Replacing the long-range repulsion in an acyclic C₈H₁₀ cation by a short-range lower bound

The neutral parent is C₈H₁₀, with the SMILES [CH2]C=C(C=C)C([CH2])=C. Its eight carbons, numbered in that order, have one π orbital each, and the seven bonds are 1–2–3–4–5, 6–7, 3–6 and 6–8. The Hamiltonian is H = −t Σ hᵢⱼ + U Σ nᵢ↑nᵢ↓ + Σ Vᵢⱼ(nᵢ − 1)(nⱼ − 1), where hᵢⱼ = Σσ (c†ᵢσ cⱼσ + h.c.) hops along a bond. Here t = 2.4 eV and U = 11.26 eV. The geometry is idealized as flat, with bonds of 1.4 Å and 120° angles; 1–2–3–6, 6–3–4–5 and 2–3–6–7 are trans. The last sum has each pair of atoms once. At r Å apart, Vᵢⱼ is Ohno's form U/√(1 + (Ur/14.4)²) rounded to 0.01 eV, which at the shortest distances gives 7.59 eV at 1.40 Å, 5.25 eV at 2.425 Å and 4.68 eV at 2.80 Å.

E₀ is the lowest energy of this finite Pariser–Parr–Pople model with seven π electrons. How much of the repulsion can a short-range model keep, while staying below it as an operator?

Bounds are rounded outwards (lower ones down, upper ones up), and the uniform repulsion W is rounded down. Errors come from the printed numbers.

Up to one-body terms the repulsion is ½Σᵢⱼ Vᵢⱼnᵢnⱼ, with Vᵢᵢ = U. Its rows for inequivalent atoms are:
atom 1: 11.26, 7.59, 5.25, 4.68, 5.25, 3.67, 2.87, 3.28
atom 2: 7.59, 11.26, 7.59, 5.25, 4.68, 5.25, 3.67, 4.68
atom 3: 5.25, 7.59, 11.26, 7.59, 5.25, 7.59, 5.25, 5.25
atom 6: 3.67, 5.25, 7.59, 5.25, 3.67, 11.26, 7.59, 7.59
atom 7: 2.87, 3.67, 5.25, 4.68, 3.28, 7.59, 11.26, 5.25

Put xᵢ = nᵢ − ρᵢ, with ρ = (0.74, 1.02, 0.69, 1.02, 0.74, 1.05, 0.87, 0.87) rounded from the symmetry-averaged density of H's numerical ground state, so that Σxᵢ = 0; all eigenvalues below are on such neutral vectors. If V − W is positive semidefinite on them, dropping ½x·(V − W)x can only lower the energy. This is Onsager's argument, and it leaves the repulsion W and a one-body potential. The simpler model's ground state, tried in the full H, also gives an upper bound. A uniform on-site W can be as large as V's least eigenvalue, 1.824 eV, whose charge pattern is (0.10, −0.34, 0.64, −0.34, 0.10, −0.52, 0.18, 0.18). With W = 1.82 eV, the dropped term's mean in H's numerical ground state is spread over V's eigenvectors as follows.

eigenvalue v | ⟨x²⟩ along it | ½(v − 1.82)⟨x²⟩
1.824 | 0.6972 | 0.001
2.889 | 0.5827 | 0.311
3.036 | 0.6521 | 0.396
5.759 | 0.2699 | 0.532
6.090 | 0.3592 | 0.767
9.235 | 0.1369 | 0.508
13.467 | 0.0925 | 0.539

A small semidefinite program then chooses, for each of two ranges, a W that is positive semidefinite on neutral vectors and makes that mean nearly least, and V − W ⪰ 0 is checked exactly after rounding. The table has one entry of each symmetry class where some W isn't 0.

atom or pair | V | W on-site | W up to one bond
1 | 11.26 | 3.88 | 5.84
2 | 11.26 | 1.67 | 5.00
3 | 11.26 | 1.78 | 4.44
6 | 11.26 | 0.60 | 4.31
7 | 11.26 | 5.33 | 4.98
1–2 | 7.59 | 0 | 2.51
2–3 | 7.59 | 0 | 1.37
3–6 | 7.59 | 0 | 1.37
6–7 | 7.59 | 0 | 1.42

Each interacting model's energy is certified by Cholesky factorization in every spin sector, in about 2.0 s. The best determinant found gives −16.055 eV, which is 0.877 eV above the last row's upper bound. Errors are measured from that bound, as shares of this correlation energy.

W | largest eigenvalue of V − W | dropped term's mean in H's state | Σ⟨nᵢ↑nᵢ↓⟩ in the simpler model | E₀ ≥ | E₀ ≤ | lower bound's error
none (Hartree) | 13.47 | 5.593 | 1.62 | −24.967 | −14.094 | 916%
uniform on-site | 11.65 | 3.054 | 1.38 | −21.295 | −15.345 | 497%
on-site | 10.23 | 1.895 | 1.21 | −19.290 | −15.910 | 269%
up to one bond | 6.37 | 0.916 | 1.17 | −18.057 | −16.186 | 128%
all of V | 0.00 | 0.000 | 1.03 | −16.933 | −16.932 | –

A lower bound loses the dropped mean plus whatever the simpler model gains by relaxing: in the row “uniform on-site”, 3.054 + 1.309 = 4.363 eV. Cutting V off in the fluctuations x, while keeping the one-body potential, isn't safe. Taking U alone or U and the bonds' Vᵢⱼ as W leaves least eigenvalues of −9.44 and −10.14 eV in V − W, and gives energies of about −9.173 and −18.571 eV, the first of which is above E₀.